Bounds on Be₂H⁷⁺ (line, R = 1.5 bohr) carried over from other molecules

Two electrons move in the continuum around fixed nuclei: Be(1), Be(2) and H lie on a line in that order, with spacing R, where R = 1.5. In atomic units Ĥ = h₁ + h₂ + 1/r₁₂, with h = −∇²/2 − 4/r_Be(1) − 4/r_Be(2) − 1/r_H. Energies omit the nuclear repulsion, 4/1.5 + 16/1.5 + 4/3 ≈ 14.667. The point group is C∞v, of whose rotations about the z axis only multiples of 45° are used to sort the states. How well do certified results for other charges and sizes bound the energy E of its lowest singlet and triplet, with no new integral?

Bounds are rounded outwards (lower ones down, upper ones up), with L/κ and its weighted sum rounded down and the cost of missing charge up. Percentages come from the printed numbers.

Let another molecule have the certified lower bound L, and fit on some of these centres when enlarged κ times. Scaling gives κT − ΣZ/r + 1/r₁₂ ≥ L/κ with its charges Z, where T is the kinetic energy. From a library of solved molecules of comparable charge and size, a linear program picks some, with weights w that use no more repulsion than Ĥ has (Σw ≤ 1), and leave a share t = 1 − Σwκ ≥ 0 of T. If charges totalling z are missing once w is rounded down, they and tT are bounded like a hydrogenic atom, which costs z²/t for singlets and 5z²/(8t) for triplets. Then E is at least Σ wL/κ less that cost. Each row names a molecule, its charges and the centres that it is put on, and κ is the first two centres' distance here over that in the molecule (rounded up if irrational).

singlets of diatomics | L | κ | Z at Be(1) | Z at Be(2) | Z at H | L/κ | w
Li₂⁴⁺ (3, 3) on Be(1), Be(2) | −11.539 | 1.5/2 = 0.75 | 3 | 3 | 0 | −15.386 | 3/14
Li₂⁴⁺ (3, 3) on Be(2), H | −11.539 | 1.5/2 = 0.75 | 0 | 3 | 3 | −15.386 | 1/6
C₂¹⁰⁺ (6, 6) on Be(1), Be(2) | −44.857 | 1.5/1.25 = 1.2 | 6 | 6 | 0 | −37.381 | 10/21
N₂¹²⁺ (7, 7) on Be(1), H | −57.682 | 3/1.5 = 2 | 7 | 0 | 7 | −28.841 | 1/14
weighted sum |  | 1 | 4 | 4 | 1 | −25.7219 | 13/14

No charge is missing, so E ≥ −25.7219.

singlets of up to three centres | L | κ | Z at Be(1) | Z at Be(2) | Z at H | L/κ | w
Li₂H⁵⁺ (3, 3, 1) on Be(1), Be(2), H | −12.286 | 1.5/2 = 0.75 | 3 | 3 | 1 | −16.382 | 11/21
B₃¹³⁺ (5, 5, 5) on Be(1), Be(2), H | −42.865 | 1.5/1 = 1.5 | 5 | 5 | 5 | −28.577 | 2/21
B₂⁸⁺ (5, 5) on Be(1), Be(2) | −32.327 | 1.5/1.25 = 1.2 | 5 | 5 | 0 | −26.940 | 5/14
N₂¹²⁺ (7, 7) on Be(1), Be(2) | −62.137 | 1.5/1 = 1.5 | 7 | 7 | 0 | −41.425 | 1/42
weighted sum |  | 1 | 4 | 4 | 1 | −21.9105 | 1

No charge is missing, so E ≥ −21.9105. From above, the library's best singlet trial function for this shape, that of Li₂H⁵⁺ (3, 3, 1) on Be(1), Be(2), H, with κ = 0.75, has T ≤ 8.767, 1/r₁₂ ≤ 0.541 and Σ1/r ≥ 3.442 at Be(1), 3.504 at Be(2) and 0.750 at H, so E ≤ 8.767/0.75² + (0.541 − 4·3.442 − 4·3.504 − 0.750)/0.75 ≤ −21.738.

triplets of diatomics | L | κ | Z at Be(1) | Z at Be(2) | Z at H | L/κ | w
BeLi⁵⁺ (4, 3) on Be(2), Be(1) | −15.518 | 1.5/2 = 0.75 | 3 | 4 | 0 | −20.691 | 0.55
BeLi⁵⁺ (4, 3) on Be(2), H | −15.518 | 1.5/2 = 0.75 | 0 | 4 | 3 | −20.691 | 0.06
C₂¹⁰⁺ (6, 6) on Be(1), Be(2) | −44.837 | 1.5/1.25 = 1.2 | 6 | 6 | 0 | −37.365 | 10/39
N₂¹²⁺ (7, 7) on Be(1), H | −57.681 | 3/1.5 = 2 | 7 | 0 | 7 | −28.841 | 3/26
weighted sum |  | 5179/5200 | 1039/260 | 1293/325 | 321/325 | −25.5301 | 3829/3900

With z = 1/260 + 7/325 + 4/325 and t = 21/5200, E ≥ −25.5301 − 0.2199 = −25.7500.

triplets of up to three centres | L | κ | Z at Be(1) | Z at Be(2) | Z at H | L/κ | w
Li₂H⁵⁺ (3, 3, 1) on Be(1), Be(2), H | −12.256 | 1.5/2 = 0.75 | 3 | 3 | 1 | −16.342 | 6/11
B₃¹³⁺ (5, 5, 5) on Be(1), Be(2), H | −41.816 | 1.5/1 = 1.5 | 5 | 5 | 5 | −27.878 | 1/11
B₂⁸⁺ (5, 5) on Be(1), Be(2) | −32.235 | 1.5/1.25 = 1.2 | 5 | 5 | 0 | −26.863 | 10/33
NC¹¹⁺ (7, 6) on Be(1), Be(2) | −54.574 | 1.5/1 = 1.5 | 7 | 6 | 0 | −36.383 | 1/33
NC¹¹⁺ (7, 6) on Be(2), Be(1) | −54.574 | 1.5/1 = 1.5 | 6 | 7 | 0 | −36.383 | 1/33
weighted sum |  | 1 | 4 | 4 | 1 | −21.7936 | 1

No charge is missing, so E ≥ −21.7936. From above, the library's best triplet trial function for this shape, that of Li₂H⁵⁺ (3, 3, 1) on Be(1), Be(2), H, with κ = 0.75, has T ≤ 9.026, 1/r₁₂ ≤ 0.510 and Σ1/r ≥ 3.500 at Be(1), 3.512 at Be(2) and 0.750 at H, so E ≤ 9.026/0.75² + (0.510 − 4·3.500 − 4·3.512 − 0.750)/0.75 ≤ −21.671.

Solving this system directly shows the losses. In brackets is each bound's distance from the direct upper bound, relative to the ionization energy (the ion's ground energy, from a separate trial function, less this level's upper bound: −11.415 + 21.751 = 10.336 for ¹Σ⁺, −11.415 + 21.681 = 10.266 for ³Σ⁺):

spin | direct enclosure | direct, without electron repulsion | carried lower bounds | carried upper bound
singlet | [−21.752021, −21.751890] | −22.834 (10%) | −25.7219 (38%), −21.9105 (1.5%) | −21.738 (0.13%)
triplet | [−21.6811304, −21.6811154] | −22.378 (6.8%) | −25.7500 (40%), −21.7936 (1.1%) | −21.671 (0.099%)